Two atoms in a one-dimensional trap with a point barrier

Atoms A and B of masses 3 and 1 move on a continuous line, each in a harmonic trap with ħ = ω = 1, at whose centre sits a fixed point barrier C. Pairs repel by gδ(x − x′), with g(AB) = 10, g(AC) = 2 and g(BC) = 1. E is the lowest level of even parity.

Bounds are rounded outwards (lower ones down, upper ones up). Gaps come from the printed numbers.

In mass-scaled coordinates this is a plane oscillator, where a pair of reduced mass μ makes a δ line of strength γ = g√μ: 10√(3/4) = 8.6603 for AB, 2√3 = 3.4641 for AC and 1√1 = 1.0000 for BC. Each ordering fills a wedge of angle φ, with cos²φ = (3/4) × 3/3² = 1/4 (60.00°) for BAC, cos²φ = (3/4) × 1/1² = 3/4 (30.00°) for ABC and φ = 90° for ACB. Free levels are 1, 3, 3, 3, 5, 5, 5, 5, …, and hard cores on all three pairs give 1 + 180°/90.00° in ACB, so 1 ≤ E ≤ 3.

In the free state with (0, 0) quanta along and across AB, √π V = 8.6603 + 3.4641 + 1.0000 ≈ 13.124, so first order estimates 1 + 13.124/√π = 8.404, beyond even the hard-core value.

Weinstein weakens each line by letting it act on only n Hermite modes. With G their free resolvent, each negative eigenvalue of 1/γ + G(ε) is a level lifted above ε. Take ε = 2.27 and the mode exp(−x²/2), which leaves 1.77 for the motion across. On one line G = Γ(−0.635)/2Γ(−0.135) = 0.2359. Between lines √π G = Σⱼ C(2j, j) 4⁻ʲ cos²ʲφ/(2j + 1 − ε):
AB and AC: −1/1.27 + (1/8)/0.73 + (3/128)/2.73 + (5/1024)/4.73 + 0.00107/6.73 + …, so the whole series gives G = −0.3421
AB and BC: −1/1.27 + (3/8)/0.73 + (27/128)/2.73 + (135/1024)/4.73 + 0.0865/6.73 + …, so G = −0.0786
AC and BC: −1/1.27, so G = −0.4442.
On AB, AC and BC, 1/γ + G = [[0.1155 + 0.2359, −0.3421, −0.0786], [−0.3421, 0.2887 + 0.2359, −0.4442], [−0.0786, −0.4442, 1.0000 + 0.2359]], with eigenvalues −0.014, 0.670 and 1.46. Of one free level under 2.27, none can stay, so E ≥ 2.27. At 2.32, [[0.399, −0.318, −0.039], [−0.318, 0.572, −0.427], [−0.039, −0.427, 1.283]] lifts zero of one, too few.

Rayleigh–Ritz with polynomials in each wedge's polar coordinates gives upper bounds. Gaps are relative to the shift from 1, about 1.55.
n | trial functions | lower | upper | gap | time
1 | 7 | 2.27 | 2.66 | 25% | 0.20 s
2 | 19 | 2.525 | 2.554 | 1.9% | 0.23 s
4 | 61 | 2.5456 | 2.5502 | 0.30% | 0.27 s
8 | 127 | 2.5489 | 2.5501 | 0.077% | 0.42 s
16 | 271 | 2.54971 | 2.55005 | 0.022% | 0.80 s
32 | 433 | 2.54993 | 2.55005 | 0.0077% | 2.3 s
So 2.54993 ≤ E ≤ 2.55005. Eight modes give 2.114 without AB (whose trial ⟨V⟩ is 0.038), 1.992 without AC (whose trial ⟨V⟩ is 0.134) and 2.328 without BC (whose trial ⟨V⟩ is 0.131).

The same methods enclose the other low levels of this symmetry.
level | free | bounds (lower at n = 8) | all cores hard
second | 3 | [3.660747, 3.660819] | 1 + 180°/60.00° ≈ 4.000 in BAC
third | 3 | [4.25220, 4.25232] | 3 + 180°/90.00° ≈ 5.000 in ACB
fourth | 3 | [4.4817, 4.4851] | 1 + 360°/90.00° ≈ 5.000 in ACB
fifth | 5 | [5.546585, 5.546591] | 3 + 180°/60.00° ≈ 6.000 in BAC
sixth | 5 | [5.62232, 5.62257] | 1 + 360°/60.00° ≈ 7.000 in BAC

Scaling all couplings:
g(AB), g(AC), g(BC) | lower at n = 16 | upper
1, 0.2, 0.1 | 1.557620 | 1.557665
5, 1, 0.5 | 2.30285 | 2.30317
20, 4, 2 | 2.72623 | 2.72652
100, 20, 10 | 2.93181 | 2.93200